Is there a bond in the 6hπ state of BH⁵⁺?

An electron in ℝ³ has H = −½Δ − 5/r_A − 1/r_B in atomic units, with A and B fixed R apart. In ξ = (r_A+r_B)/R and η = (r_B−r_A)/R, the level that becomes 6h in the united atom, 6hπ, has axial angular momentum m = 1, no node in ξ and 4 nodes in η. With its energy E(R), does W = E + 5/R have a well, or dip under its limit at infinite R?

Bounds are rounded outwards (lower ones down, upper ones up), with distances after "good to" rounded up. The percentage and the limit on t come from the printed numbers, and are rounded down.

2pπ, 3dπ, 4fπ, 5gπ and 6hπ never cross, so at large R they end at −25/8 (n = 2 on A), −25/18 (n = 3 on A), −25/32 (n = 4 on A), −1/2 (n = 5 on A) and −25/72 (n = 6 on A), 6hπ with parabolic numbers n₁ = 0, n₂ = 4. There W ≈ −25/72 + 4/R − 36/(5R²) − 1098/(25R³) (uncertified), which repels at long range through the charges 1 and 4 of the fragments.

With E = −2p²/R², 2r_Ar_B(H−E) is the sum of X = −∂(ξ²−1)∂ + 1/(ξ²−1) + p²(ξ²−1) − 6Rξ on ξ > 1 and Y = −∂(1−η²)∂ + 1/(1−η²) + p²(1−η²) − 4Rη on |η| < 1. X's lowest eigenvalue α and Y's fifth β grow with p and cancel at the level, so 6hπ lies above a trial energy exactly when α + β > 0 there. On Laguerre and Legendre series, X and Y are diagonal plus a sum of squares. Dropping the squares beyond a cut gives exact floors under α and β, and zeroing the coefficients beyond it gives ceilings. At R = 15, cuts at N Laguerre and L Legendre terms give:
N | L | W ≥ | W ≤ | above −25/72?
2 | 6 | −1.234 | −0.067 | undecided
2 | 8 | −0.589 | −0.119 | undecided
2 | 10 | −0.180 | −0.137 | yes
3 | 12 | −0.153 | −0.145 | yes
3 | 14 | −0.147 | −0.146 | yes

By the virial theorem the product RE falls as R grows, with slope −⟨−½Δ⟩. So a floor under E at R keeps W ≥ −25/72 inwards as far as (RE + 5)/(−25/72). From R = 100:
E(100) ≥ −0.358, so RW ≥ 100×(−0.358) + 5 = −30.8, good to 89.
E(89) ≥ −0.36, so RW ≥ 89×(−0.36) + 5 = −27.04, good to 78.
E(78) ≥ −0.362, so RW ≥ 78×(−0.362) + 5 = −23.236, good to 67.
E(67) ≥ −0.364, so RW ≥ 67×(−0.364) + 5 = −19.388, good to 56.
E(56) ≥ −0.368, so RW ≥ 56×(−0.368) + 5 = −15.608, good to 45.
E(45) ≥ −0.374, so RW ≥ 45×(−0.374) + 5 = −11.83, good to 35.
E(35) ≥ −0.383, so RW ≥ 35×(−0.383) + 5 = −8.405, good to 25.
E(25) ≥ −0.403, so RW ≥ 25×(−0.403) + 5 = −5.075, good to 15.
E(15) ≥ −0.48, so RW ≥ 15×(−0.48) + 5 = −2.2, good to 6.4.
E(6.4) ≥ −0.551, so RW ≥ 6.4×(−0.551) + 5 = 1.4736, which isn't negative.
These 10 steps (90 ms) prove W ≥ −25/72 for all R ≤ 100. They exclude neither a well above −25/72 nor one beyond 100. The 4/R alone would allow steps of 4/(25/72) ≈ 11.5; the first is 11, and the shortest but the last 8.6.

At R = 15, E ≤ −0.4795 lies at least 0.132 under −25/72, which is at least 39.6% of the repulsion 5/15. Multiplying both charges by t and dividing R by t multiplies E by t² and the repulsion by t³, so 6hπ would dip under its limit for t < 0.396.